Energy bounds for the spin-1 XX chain with Fibonacci bonds

An infinite chain has spins Sₙ of length 1 (ħ = 1). A bond of type A adds 0.5 (SˣₙSˣₙ₊₁ + SʸₙSʸₙ₊₁) to H, and one of type B adds SˣₙSˣₙ₊₁ + SʸₙSʸₙ₊₁. The letters are those of the infinite word that A → AB, B → A generates. Bound the ground-state energy per site, e.

Bounds are rounded outwards (lower ones down, upper ones up). Gaps come from the printed bounds.

The word begins ABAABABAABAABABAABABAABA. The letter counts transform by [[1, 1], [1, 0]], with leading eigenvalue (1 + √5)/2, so A and B have frequencies (−1 + √5)/2 and (3 − √5)/2. Counting longer words in the substituted ones gives theirs likewise. Share each term equally among the windows of three spins that hold it. H is the sum of the windows' operators, so e is at least the mean of their lowest levels.

bonds | frequency | operator | lowest level
AA | −2 + √5 | 0.25 (Sˣ₁Sˣ₂ + Sʸ₁Sʸ₂) + 0.25 (Sˣ₂Sˣ₃ + Sʸ₂Sʸ₃) | −√6/4 ≈ −0.6124
AB | (3 − √5)/2 | 0.25 (Sˣ₁Sˣ₂ + Sʸ₁Sʸ₂) + 0.5 (Sˣ₂Sˣ₃ + Sʸ₂Sʸ₃) | −0.9248
BA | (3 − √5)/2 | 0.5 (Sˣ₁Sˣ₂ + Sʸ₁Sʸ₂) + 0.25 (Sˣ₂Sˣ₃ + Sʸ₂Sʸ₃) | −0.9248

So e ≥ −0.8511.

On four spins equal shares give −0.8319. Shares may depend on the word, if they still add up along the chain. These optimized and rounded ones do better:

bonds | frequency | operator | lowest level
AAB | −2 + √5 | 0.1 (Sˣ₁Sˣ₂ + Sʸ₁Sʸ₂) + 0.25 (Sˣ₂Sˣ₃ + Sʸ₂Sʸ₃) + 0.25 (Sˣ₃Sˣ₄ + Sʸ₃Sʸ₄) | −0.7089
ABA | (3 − √5)/2 | 0.15 (Sˣ₁Sˣ₂ + Sʸ₁Sʸ₂) + 0.5 (Sˣ₂Sˣ₃ + Sʸ₂Sʸ₃) + 0.15 (Sˣ₃Sˣ₄ + Sʸ₃Sʸ₄) | −0.9482
BAA | −2 + √5 | 0.25 (Sˣ₁Sˣ₂ + Sʸ₁Sʸ₂) + 0.25 (Sˣ₂Sˣ₃ + Sʸ₂Sʸ₃) + 0.1 (Sˣ₃Sˣ₄ + Sʸ₃Sʸ₄) | −0.7089
BAB | (7 − 3√5)/2 | 0.25 (Sˣ₁Sˣ₂ + Sʸ₁Sʸ₂) + 0.2 (Sˣ₂Sˣ₃ + Sʸ₂Sʸ₃) + 0.25 (Sˣ₃Sˣ₄ + Sʸ₃Sʸ₄) | −0.8420

So e ≥ −0.8198.

On five spins equal shares give −0.8173. These optimized and rounded ones do better:

bonds | frequency | operator | lowest level
AABA | −2 + √5 | 0.1 (Sˣ₁Sˣ₂ + Sʸ₁Sʸ₂) + 0.3 (Sˣ₂Sˣ₃ + Sʸ₂Sʸ₃) + 0.5 (Sˣ₃Sˣ₄ + Sʸ₃Sʸ₄) + 0.1 (Sˣ₄Sˣ₅ + Sʸ₄Sʸ₅) | −1.1618
ABAA | −2 + √5 | 0.1 (Sˣ₁Sˣ₂ + Sʸ₁Sʸ₂) + 0.5 (Sˣ₂Sˣ₃ + Sʸ₂Sʸ₃) + 0.3 (Sˣ₃Sˣ₄ + Sʸ₃Sʸ₄) + 0.1 (Sˣ₄Sˣ₅ + Sʸ₄Sʸ₅) | −1.1618
ABAB | (7 − 3√5)/2 | 0.1 (Sˣ₁Sˣ₂ + Sʸ₁Sʸ₂) + 0.4 (Sˣ₂Sˣ₃ + Sʸ₂Sʸ₃) + 0.1 (Sˣ₃Sˣ₄ + Sʸ₃Sʸ₄) + 0.1 (Sˣ₄Sˣ₅ + Sʸ₄Sʸ₅) | −0.8313
BAAB | −2 + √5 | 0 | 0
BABA | (7 − 3√5)/2 | 0.1 (Sˣ₁Sˣ₂ + Sʸ₁Sʸ₂) + 0.2 (Sˣ₂Sˣ₃ + Sʸ₂Sʸ₃) + 0.4 (Sˣ₃Sˣ₄ + Sʸ₃Sʸ₄) + 0.1 (Sˣ₄Sˣ₅ + Sʸ₄Sʸ₅) | −0.9311

So e ≥ −0.8057.

From above, cut the chain into blocks in symmetrized ground states, so that cut bonds average to zero. For example, open blocks have ground energies −0.707 for A, −1.414 for B, −2.428 for AAB, −2.353 for ABA and −3.086 for BAB. Optimized cuts give e ≤ −0.540 for blocks of up to 2 spins, −0.672 for 4, −0.709 for 6, −0.731 for 8 and −0.740 for 10. With up to six, the main blocks are BAABA (27% of the spins), ABAAB (27%) and BAB (18%). After 15 substitutions A and B become blocks of 1597 and 987 spins that tile the chain with the frequencies of A and B. On them, matrix-product states of bond dimension 16 have energies of at most −1246.36 and −770.52, so the mean energy over the mean length gives e ≤ −0.780.

In the optimized lower bounds below, each window may pass to the next any operator on their common spins, which can beat the shares printed above. A gap is the distance to −0.780, as a fraction of |e| ≈ 0.780.

spins | words | equal shares | gap | optimized | gap | time
3 | 3 | −0.8511 | 9.1% | −0.843 | 8.1% | 0.1 s
4 | 4 | −0.8319 | 6.7% | −0.815 | 4.5% | 0.4 s
5 | 5 | −0.8173 | 4.8% | −0.803 | 2.9% | 4 s

Hence −0.803 ≤ e ≤ −0.780. The lower bound comes from the optimized windows of five spins in this table, by a separate certificate that is not printed.